The π–π dispersion coefficient between bromobenzene and borole

Bromobenzene, C₆H₅Br, is the planar ring C(Br)–CH–CH–CH–CH–CH, numbered 1 to 6 in that order, with Br7 on C1. The ring atoms lie on a circle in the yz plane, with z pointing from its centre to C1 and numbers increasing from +z towards +y, and outside bonds are radial. Its bonds, and their symmetric copies, are C1–C2 = 1.40, C2–C3 = 1.40, C3–C4 = 1.40, C1–Br7 = 1.91 and C–H = 1.09 Å. It is described by 8 π electrons (68 more are frozen) in 7 orbitals: π₁² π₂² π₃² π₄² of Hartree–Fock (RHF) in cc-pVDZ, and the 3 virtual π combinations closest to the STO-3G space.

Borole, C₄H₅B, is the planar ring BH–CH–CH–CH–CH, numbered 1 to 5 in that order. The ring atoms lie on a circle in the yz plane, with z pointing from its centre to B1 and numbers increasing from +z towards +y, and outside bonds are radial. Its bonds, and their symmetric copies, are B1–C2 = 1.59, C2–C3 = 1.35, C3–C4 = 1.51, B–H = 1.19 and C–H = 1.09 Å. It is described by 4 π electrons (30 more are frozen) in 5 orbitals: π₁² π₂² of Hartree–Fock (RHF) in cc-pVDZ, and the 3 virtual π combinations closest to the STO-3G space.

Each is in the lowest totally symmetric singlet state of its Coulomb Hamiltonian, whose rounded integrals define a finite-basis problem. Let s and ω be the squared transition dipoles along an axis i and the excitation energies of bromobenzene, s′ and ω′ those of borole along j, and X_ij = Σss′/(ω + ω′). Bound the dispersion energy −C₆/R⁶ in atomic units from moments of the two spectra. Bounds are rounded outwards. Widths are taken from the printed bounds; other table entries, intermediate steps and diagnostics use unrounded values.

As exceptions, the intervals for C₆, the geometric mean and Tang's rule come from other printed intervals. So does any percentage after “at least”, which is rounded down.

In each energy, 1/(ω + ω′) has derivatives of alternating sign. So Gauss's rule from k Lanczos steps (a₁ is the mean ω, b₁ its spread) bounds X from below, and Radau's, with one more line at the gap Δ, from above. The ground states and gaps come from untimed diagonalizations, and are then verified. Each row gives a spectrum's main excitation, its moments, and both rules as strengths at energies (π orbitals give no dipole along x):
spectrum | largest part | Δ | Σs | a₁ | b₁ | Radau, k = 1 | a₂ | Gauss, k = 2
bromobenzene, z | 51% π₄ → π₅ | 0.373 | 5.092 | 0.4245 | 0.0654 | 3.142 at 0.3730, 1.950 at 0.5074 | 0.9036 | 5.002 at 0.4157, 0.090 at 0.9124
bromobenzene, y | 46% π₃ → π₅ | 0.239 | 4.414 | 0.4377 | 0.0665 | 0.445 at 0.2390, 3.969 at 0.4600 | 0.9008 | 4.328 at 0.4283, 0.086 at 0.9102
borole, z | 54% π₁ → π₃ | 0.296 | 3.745 | 0.4742 | 0.0833 | 0.672 at 0.2960, 3.073 at 0.5132 | 0.5938 | 2.964 at 0.4315, 0.781 at 0.6366
borole, y | 86% π₂ → π₅ | 0.214 | 1.330 | 0.4833 | 0.0605 | 0.064 at 0.2140, 1.266 at 0.4969 | 0.6136 | 1.152 at 0.4595, 0.178 at 0.6374

The gaps alone give X_zz ≤ 5.092×3.745/(0.373 + 0.296) ≈ 28.6, and the means give X_zz ≥ 5.092×3.745/(0.4245 + 0.4742) ≈ 21.2. The two-line Radau spectra give X_zz ≤ 3.142×0.672/0.6690 + 3.142×3.073/0.8862 + 1.950×0.672/0.8034 + 1.950×3.073/1.0206 ≈ 21.6, and the Gauss ones X_zz ≥ 5.002×2.964/0.8472 + 5.002×0.781/1.0523 + 0.090×2.964/1.3439 + 0.090×0.781/1.5490 ≈ 21.4. Averaged over orientations, C₆ = ⅔(X_zz + X_zy + X_yz + X_yy).
k | Lanczos ms | X_zz | X_zy | X_yz | X_yy | C₆ | width/middle
1 | 0.8 | [21.21, 21.56] | [7.460, 7.547] | [18.12, 18.44] | [6.375, 6.458] | [35.44, 36.01] | 1.6%
2 | 1 | [21.454, 21.469] | [7.5157, 7.5213] | [18.327, 18.340] | [6.4218, 6.4265] | [35.812, 35.838] | 0.073%
3 | 2 | [21.4638, 21.4649] | [7.51974, 7.52032] | [18.3349, 18.3359] | [6.42508, 6.42556] | [35.8290, 35.8312] | 0.0061%

From k = 2, taking only bromobenzene to k = 3 closes 22% of the unrounded width, and taking only borole there closes 70%.

At a fixed orientation, the pair of axes along the separation (listed first) counts four times and each transverse pair once. For example:
axes of bromobenzene | parallel axes of borole | C₆ | k = 3
x, y, z | x, y, z | X_yy + X_zz | [27.8888, 27.8905]
x, y, z | x, z, y | X_yz + X_zy | [25.8546, 25.8563]
x, y, z | z, x, y | X_zy | [7.51974, 7.52032]
x, y, z | y, x, z | X_zz | [21.4638, 21.4649]
z, x, y | x, y, z | X_yz | [18.3349, 18.3359]
z, x, y | x, z, y | X_yy | [6.42508, 6.42556]
z, x, y | z, x, y | X_yy + 4X_zz | [92.2802, 92.2852]

With up to 14 steps, the like pairs' coefficients are C in [70.509, 70.510] (bromobenzene) and C′ in [18.244, 18.245] (borole). Their geometric mean, [35.865, 35.868], is an upper bound by Cauchy–Schwarz, and is at least 0.094% too high. With the mean polarizabilities α in [14.898, 14.899] and α′ in [7.2867, 7.2868], Tang's rule 2CC′/(Cα′/α + C′α/α′) gives [35.838, 35.840], at least 0.018% too high.